Random isotopes in a harmonic zincblende lattice: the zero-point energy

Atoms of mass 1 (A) and 3 (B) on an infinite zincblende lattice of A and B atoms move in three dimensions. A spring along the unit vector d costs ½K(d·(x_i − x_j))², with K = 4 to first neighbours (2 springs per atom) and K = 1 to second neighbours (6 springs per atom). Independently, with probability 1/4, each A atom has its mass multiplied by 4.
Bound the quantum ground-state energy per atom, e, with ħ = 1.

Bounds and ranges, including those in percent, are rounded outwards (lower ends down, upper ends up). Gaps and other percentages come from the printed bounds.

Let ξ = 1 or 1/4 be the factor on an A atom's inverse mass, so that ξ_k = ⟨ξᵏ⟩ = 13/16, 49/64, 193/256, 769/1024. With D the force-constant matrix in mass-weighted coordinates, e = ½ tr √D per atom. This is 3.44443 to 3.44604 if every ξ = 1, and 2.34540 to 2.34604 if every ξ = 1/4. It is jointly concave in the ξ's and, as a trace norm, jointly convex in their square roots. By Jensen's inequality, the uniform crystal with ξ = 13/16 gives e ≤ 3.2269, and that with ξ = 49/64 = ⟨√ξ⟩² gives e ≥ 3.1671. With Φ the force constants, D has the spectrum of D′ = √Φ M⁻¹ √Φ, which is linear in the ξ's. Raising one ξ lowers D′^(−1/2), and with it the slope of e in any other, so e is also concave in the probability. Two pure domains thus give e ≥ 3/4 × 3.44443 + 1/4 × 2.34540 ≥ 3.1696.

At most μ₀ = 3 modes per atom can have ω > 0. The moments μ_k = tr Dᵏ per atom are sums over closed walks on the atoms. Staying has the matrix weight Σ K ddᵀ/m, and stepping along a spring −K ddᵀ/m. Using one A atom j times brings a factor ξ_j:
μ₁ = 14/3 + 14ξ₁ = 385/24
μ₂ = 410/27 + (64/3)ξ₁ + (392/3)ξ₂ + 6ξ₁² = 471817/3456
μ₃ = 12515/243 + (832/9)ξ₁ + (896/3)ξ₂ − (64/3)ξ₁² + (10976/9)ξ₃ + 168ξ₁ξ₂ + 3ξ₁³ ≈ 1366.744
μ₄ = 792559/4374 + (3328/9)ξ₁ + (105472/81)ξ₂ − (1024/81)ξ₁² + (100352/27)ξ₃ − (9728/27)ξ₁ξ₂ − (256/9)ξ₁³ + (307328/27)ξ₄ + (6272/3)ξ₁ξ₃ + (3154/3)ξ₂² + 148ξ₁²ξ₂ + (9/2)ξ₁⁴ ≈ 14554.60

Now 2e sums ω over the modes, and μ_k sums ω²ᵏ. By Hölder's inequality, e ≤ ½√(μ₀μ₁) ≤ 3.4687 and e ≥ ½√(μ₁³/μ₂) ≥ 2.7494. Polynomials that are nonnegative for ω ≥ 0 and have no odd power beyond ω, summed over the modes, do better:
(ω − 1.5)²(ω − 3.5)²(ω² + 10ω + 30.25) = ω⁶ − 34.25ω⁴ + 576.4375ω² − 1312.5ω + 833.765625 ≥ 0, so 2625e ≤ 833.765625μ₀ + 576.4375μ₁ − 34.25μ₂ + μ₃, or e ≤ 3.2150.
ω(ω − 2)²(ω − 3.5)²(596ω³ + 6556ω² + 25589ω + 37268) = 596ω⁸ − 20154ω⁶ + 246757.25ω⁴ − 1615775ω² + 1826132ω ≥ 0, so 3652264e ≥ 1615775μ₁ − 246757.25μ₂ + 20154μ₃ − 596μ₄, or e ≥ 3.0400.

Such polynomials with n double roots need the moments up to μ_2n, and the best roots are Gauss nodes. The moments are exact, from an expansion in the fluctuations of ξ with the listed number of terms.
n | μ_2n/μ_(2n−1) | terms | e ≥ | e ≤ | gap/upper bound | seconds from n − 1 to n
2 | 10.6 | 7730 | 3.059 | 3.208 | 4.6% | 0.02
3 | 11.2 | 94610 | 3.122 | 3.184 | 1.9% | 0.2
4 | 11.5 | 1122646 | 3.1541 | 3.1753 | 0.67% | 4
The moments haven't caught up with the lower bound from uniform crystals, and 3.1696 ≤ e ≤ 3.1753.

The random mixture lies at most 0.18% above two pure domains. At other probabilities, with n = 3 or the domains for the lower bound:
probability | μ₁ | μ₂ | e ≥ | e ≤ | excess over domains
0.1 | 1057/60 | 158.47 | 3.3345 (domains) | 3.3473 | at most 0.39%
0.5 | 161/12 | 86641/864 | 2.8949 (domains) | 2.9090 | at most 0.49%
0.75 | 259/24 | 64.459 | 2.6201 (domains) | 2.6309 | at most 0.41%
0.9 | 553/60 | 43.169 | 2.4553 (domains) | 2.4642 | at most 0.37%